H, 7.5 bohr off the centre of a cavity of radius 10, m = 1: bounding the mean inverse distance from B from both sides by a moment bootstrap

An electron moves at distance a from a nucleus A of charge 1, fixed on the z axis at z = −3.75. Its distance from the point B on that axis at z = 3.75 is b, and a hard wall confines it to b ≤ 10. E is the lowest level with angular momentum 1 about the z axis. In atomic units
  H = −∇²/2 + V, with V = −1/a.
Take it as known from a trial state that E ≤ −0.05945. The trial state's other means are not bounds, however. The task is to bound the mean inverse distance from B in the exact state, without a basis set.

The configurations are |a − b| ≤ 7.5 ≤ a + b with b ≤ 10. Let c = (a² + b² − 56.25)/(2ab), the cosine of the angle between the directions to A and B. The lowest state is unique and has no nodes beyond those that its symmetry forces, so it is χ times a function of a and b, where χ = x + iy. As ∇²χ = 0, ∇²(χf) = χΔf, where Δf = ∇²f + 2∇χ·∇f/χ. Then
  |∇a|² = 1, |∇b|² = 1, ∇a·∇b = c, Δa = 4/a, Δb = 4/b.
The quantity to bound is the mean of O = 1/b. In the trial state, which comes from a large variational calculation, this mean is about 0.164 (computed).

Let ψ be the lowest state, ⟨X⟩ the mean of X with weight |ψ|², and g = ∇ ln(ψ/χ). For any function f, ⟨f(H − E)⟩ = 0, which after integrating by parts reads
  ⟨f|g|²/2 + f(V − E) − Δf/4⟩ = 0.
For any vector field Y, integrating by parts gives
  ⟨Y·g + div Y/2⟩ = 0,
where div includes the weight |χ|², so that div(h∇v) = ∇h·∇v + hΔv. Here Y and ∇f must stay bounded near the charges, have no jumps, and grow at most like a power, so that no boundary term is left. The bootstrap keeps a few of these identities, forgets that they come from a wave function, and allows any probability distribution of the configuration and of g that satisfies them. The bound is the most extreme mean of any allowed distribution. An identity that this distribution already satisfies can't improve it alone. One that it violates may not either, if other distributions tie with it. To prove a bound, add the identities with multipliers, so that f and Y become sums. Completing the square in g gives
  ⟨f(V − E) − Δf/4 + div Y/2 − |Y|²/(2f)⟩ ≤ 0, provided that f ≥ 0.
As f ≥ 0, this stays true with E raised to −0.05945. Call the function in these brackets U. Then if O + U ≥ C everywhere, ⟨O⟩ ≥ C, and if O − U ≤ C everywhere, ⟨O⟩ ≤ C. “Proved” means that this was verified rigorously for all configurations by Bernstein subdivision. Proved bounds are rounded outwards. Limits are for ε → 0⁺, and a vanishing probability can still add to a mean that is large there. The distributions are rounded, so they meet even the kept identities only to within about 3% of their terms.

Each round scans a list of 27 simple identities (28 for the upper bound) for single additions, taking each f with its matching Y. It also looks for groups, by adding all the identities up to some degree and, if they gain, dropping the least useful in turn. It sets aside additions that gain too little, are numerically doubtful, or would bring more than 6 new identities or 14 in all. Of the rest it keeps the one with the largest estimate of ln(old gap/new gap)/(n + 1), even if another has a better bound. Here n is the number of identities added, and the gap is to the trial state's mean of O. Any other additions shown are picked afterwards, and only if their bounds are worse and don't nearly tie. The tests on the distributions also come afterwards, and play no part in the choice.

First the lower bound. Start with (1), (2) and (3):
  (1) f = 1: ⟨|g|²⟩/2 − ⟨1/a⟩ − E = 0.
  (2) Y = ∇a: ⟨∇a·g⟩ + 2⟨1/a⟩ = 0.
  (3) Y = ∇b: ⟨∇b·g⟩ + 2⟨1/b⟩ = 0.
These alone give nothing beyond the range of O itself (computed).

Round 1. Some of the candidate identities:
  (4) f = b: ⟨b|g|²⟩/2 − ⟨1/b⟩ − ⟨b/a⟩ − E⟨b⟩ = 0.
  (5) f = b³: ⟨b³|g|²⟩/2 − 9⟨b⟩/2 − ⟨b³/a⟩ − E⟨b³⟩ = 0.
  (6) f = b²: ⟨b²|g|²⟩/2 − 5/2 − ⟨b²/a⟩ − E⟨b²⟩ = 0.
  (7) f = a: ⟨a|g|²⟩/2 − ⟨1/a⟩ − 1 − E⟨a⟩ = 0.
  (8) Y = a∇a: ⟨a∇a·g⟩ + 5/2 = 0.
  (9) Y = a∇b: ⟨a∇b·g⟩ + 2⟨a/b⟩ + ⟨c⟩/2 = 0.
  (10) Y = b∇a: ⟨b∇a·g⟩ + 2⟨b/a⟩ + ⟨c⟩/2 = 0.
  (11) Y = b∇b: ⟨b∇b·g⟩ + 5/2 = 0.
Adding identities to those kept so far would give (computed):
  (4), (5) and (6): ⟨O⟩ ≥ 0.121
  (7), (8) and (9): no gain (meaning under about 1% of what is left to gain)
  (4), (10) and (11): ⟨O⟩ ≥ 0.104
Keep (4), (5) and (6). Leaving one of them out would give, for example (computed):
  (4) and (5) alone: no gain
  (4) and (6) alone: no gain
With f = 2.34 − 1.03b + 0.15b² − 0.007b³ and Y = 0.06∇a − 0.02∇b, ⟨O⟩ ≥ 0.12 is proved.
One more round was tried, but did not end in a better proved bound.

Now the upper bound. Start with (1), (2) and (3).
With f = 1.4 and Y = 0.7∇a + 0.5∇b, ⟨O⟩ ≤ 0.44 is proved.
The allowed distribution with the largest ⟨O⟩ is about this one (computed), which no wave function has:
  probability 1 at a = 12.5, b = 5 (on the axis, on the side of B), with g = −0.5∇a − 0.357∇b
  probability 0.35ε at a = ε, b = 7.5 + ε (at A), with g = −0.5∇a − 0.357∇b
  probability 0.23ε at a = 7.5 + ε, b = ε (at B), with g = −0.5∇a − 0.357∇b

Round 1. Some of the candidate identities, tested on this distribution with E = −0.05945:
  (4) as above.
    Here the left side is 1.84 − 0.43 − 3.03 + 0.30 ≈ −1.32.
  (8) as above.
    Here the left side is −10.7 + 2.5 ≈ −8.2.
  (10) as above.
    Here the left side is −4.29 + 6.05 + 0.50 ≈ 2.26.
  (11) as above.
    Here the left side is −4.29 + 2.50 ≈ −1.79.
  (12) Y = ab∇a: ⟨ab∇a·g⟩ + 5⟨b⟩/2 + ⟨ac⟩/2 = 0.
    Here the left side is −53.6 + 12.5 + 6.3 ≈ −34.8.
Adding identities to those kept so far would give (computed):
  (4), (10) and (11): ⟨O⟩ ≤ 0.224
  (12): no gain
  (4), (8) and (11): ⟨O⟩ ≤ 0.193
  (10): no gain
Keep (4), (8) and (11). Leaving one of them out would give, for example (computed):
  (4) and (8) alone: ⟨O⟩ ≤ 0.346
  (4) and (11) alone: ⟨O⟩ ≤ 0.234
With f = 1.71 − 0.14b and Y = (0.35 − 0.017a)∇a + (0.55 − 0.05b)∇b, ⟨O⟩ ≤ 0.195 is proved.
The allowed distribution with the largest ⟨O⟩ is about this one (computed), which no wave function has:
  probability 0.42 at a = 9.2, b = 3.8 (on the side of B), with g = −0.164∇a − 0.306∇b
  probability 0.41 at a = 3, b = 6.2 (on the side of A), with g = −0.355∇a − 0.285∇b
  probability 0.17 at a = 4.5, b = 10 (at the wall, on the side of A), with g = −0.882∇a − 0.16∇b

Round 2. Some of the candidate identities, tested on this distribution with E = −0.05945:
  (6) as above.
    Here the left side is 10.3 − 2.5 − 9.7 + 2.3 ≈ 0.4.
  (13) Y = b²∇a: ⟨b²∇a·g⟩ + 2⟨b²/a⟩ + ⟨bc⟩ = 0.
    Here the left side is −23.6 + 19.4 + 1.6 ≈ −2.6.
  (14) Y = b²∇b: ⟨b²∇b·g⟩ + 3⟨b⟩ = 0.
    Here the left side is −19.0 + 17.5 ≈ −1.5.
  (15) Y = ab∇b: ⟨ab∇b·g⟩ + 5⟨a⟩/2 + ⟨bc⟩/2 = 0.
    Here the left side is −13.5 + 14.6 + 0.8 ≈ 1.9.
  (10) as above.
    Here the left side is −2.98 + 2.80 + 0.14 ≈ −0.04.
Adding identities to those kept so far would give (computed):
  (6), (13) and (14): ⟨O⟩ ≤ 0.1784
  (15): ⟨O⟩ ≤ 0.1921
  (10): ⟨O⟩ ≤ 0.1930
Keep (6), (13) and (14). Leaving one of them out would give, for example (computed):
  (6) and (13) alone: ⟨O⟩ ≤ 0.1802
  (6) and (14) alone: ⟨O⟩ ≤ 0.1859
With f = 2.521 − 0.365b + 0.012b² and Y = (0.39 − 0.011a − 0.0026b²)∇a + (0.348 − 0.014b − 0.002b²)∇b, ⟨O⟩ ≤ 0.179 is proved.
The allowed distribution with the largest ⟨O⟩ is about this one (computed), which no wave function has:
  probability 0.379 at a = 3.63, b = 8.67 (on the side of A), with g = −0.598∇a − 0.295∇b
  probability 0.26 at a = 11.8, b = 4.3 (on the axis, on the side of B), with g = −0.181∇a − 0.214∇b
  probability 0.2 at a = 2.6, b = 4.9 (between A and B), with g = −0.293∇a − 0.227∇b
  probability 0.1 at a = 9.1, b = 6.3 (on the side of B), with g = −0.268∇a − 0.259∇b
  probability 0.04 at a = 10.1, b = 2.6 (on the axis, on the side of B), with g = −0.158∇a − 0.18∇b
  probability 0.021 at a = 17.5, b = 10 (at the wall, on the axis, on the side of B), with g = 0.88∇a − 0.11∇b

Round 3. Some of the candidate identities, tested on this distribution with E = −0.05945:
  (16) Y = a²∇b: ⟨a²∇b·g⟩ + 2⟨a²/b⟩ + ⟨ac⟩ = 0.
    Here the left side is −17.1 + 25.6 + 4.5 ≈ 13.0.
  (9) as above.
    Here the left side is −2.23 + 2.63 + 0.19 ≈ 0.59.
  (10) as above.
    Here the left side is −3.10 + 2.94 + 0.19 ≈ 0.03.
  (15) as above.
    Here the left side is −12.1 + 16.6 + 1.2 ≈ 5.7.
Adding identities to those kept so far would give (computed):
  (16): ⟨O⟩ ≤ 0.1757
  (9): ⟨O⟩ ≤ 0.1763
  (10): no gain
  (15): ⟨O⟩ ≤ 0.1755
Keep (15). With f = 2.762 − 0.39b + 0.012b² and Y = (0.5 − 0.015a − 0.004b²)∇a + (0.365 − 0.031b + 0.001ab − 0.0006b²)∇b, ⟨O⟩ ≤ 0.1758 is proved.
The allowed distribution with the largest ⟨O⟩ is about this one (computed), which no wave function has:
  probability 0.646 at a = 6.91, b = 6.87 (on the side of B), with g = −0.32∇a − 0.264∇b
  probability 0.17 at a = 2.6, b = 4.9 (between A and B), with g = −0.32∇a − 0.186∇b
  probability 0.11 at a = 10.3, b = 2.8 (on the axis, on the side of B), with g = −0.178∇a − 0.171∇b
  probability 0.043 at a = 2.08, b = 9.58 (on the axis, on the side of A), with g = −0.8∇a − 0.259∇b
  probability 0.031 at a = 12.2, b = 10 (at the wall, on the side of B), with g = 1.34∇a − 1.89∇b

Round 4. Some of the candidate identities, tested on this distribution with E = −0.05945:
  (7) as above.
    Here the left side is 0.92 − 0.19 − 1.00 + 0.39 ≈ 0.12.
  (9) as above.
    Here the left side is −2.51 + 2.38 + 0.14 ≈ 0.01.
  (17) f = ab: ⟨ab|g|²⟩/2 − ⟨a/b⟩ − ⟨b/a⟩ − ⟨b⟩ − ⟨c⟩/2 − E⟨ab⟩ = 0.
    Here the left side is 6.98 − 1.19 − 1.22 − 6.30 − 0.14 + 2.42 ≈ 0.55.
  (12) as above.
    Here the left side is −16.0 + 15.8 + 1.4 ≈ 1.2.
  (18) Y = b³∇a: ⟨b³∇a·g⟩ + 2⟨b³/a⟩ + 3⟨b²c⟩/2 = 0.
    Here the left side is −138 + 118 + 23 ≈ 3.
Adding identities to those kept so far would give (computed):
  (7) and (9): ⟨O⟩ ≤ 0.1741
  (12) and (17): ⟨O⟩ ≤ 0.1739
  (18): ⟨O⟩ ≤ 0.1735
Keep (18). With f = 3.687 − 0.704b + 0.034b² and Y = (0.636 − 0.016a − 0.017b² + 0.0012b³)∇a + (0.186 − 0.002b + 0.0012ab − 0.002b²)∇b, ⟨O⟩ ≤ 0.1738 is proved.

Together, 0.12 ≤ ⟨O⟩ ≤ 0.1738.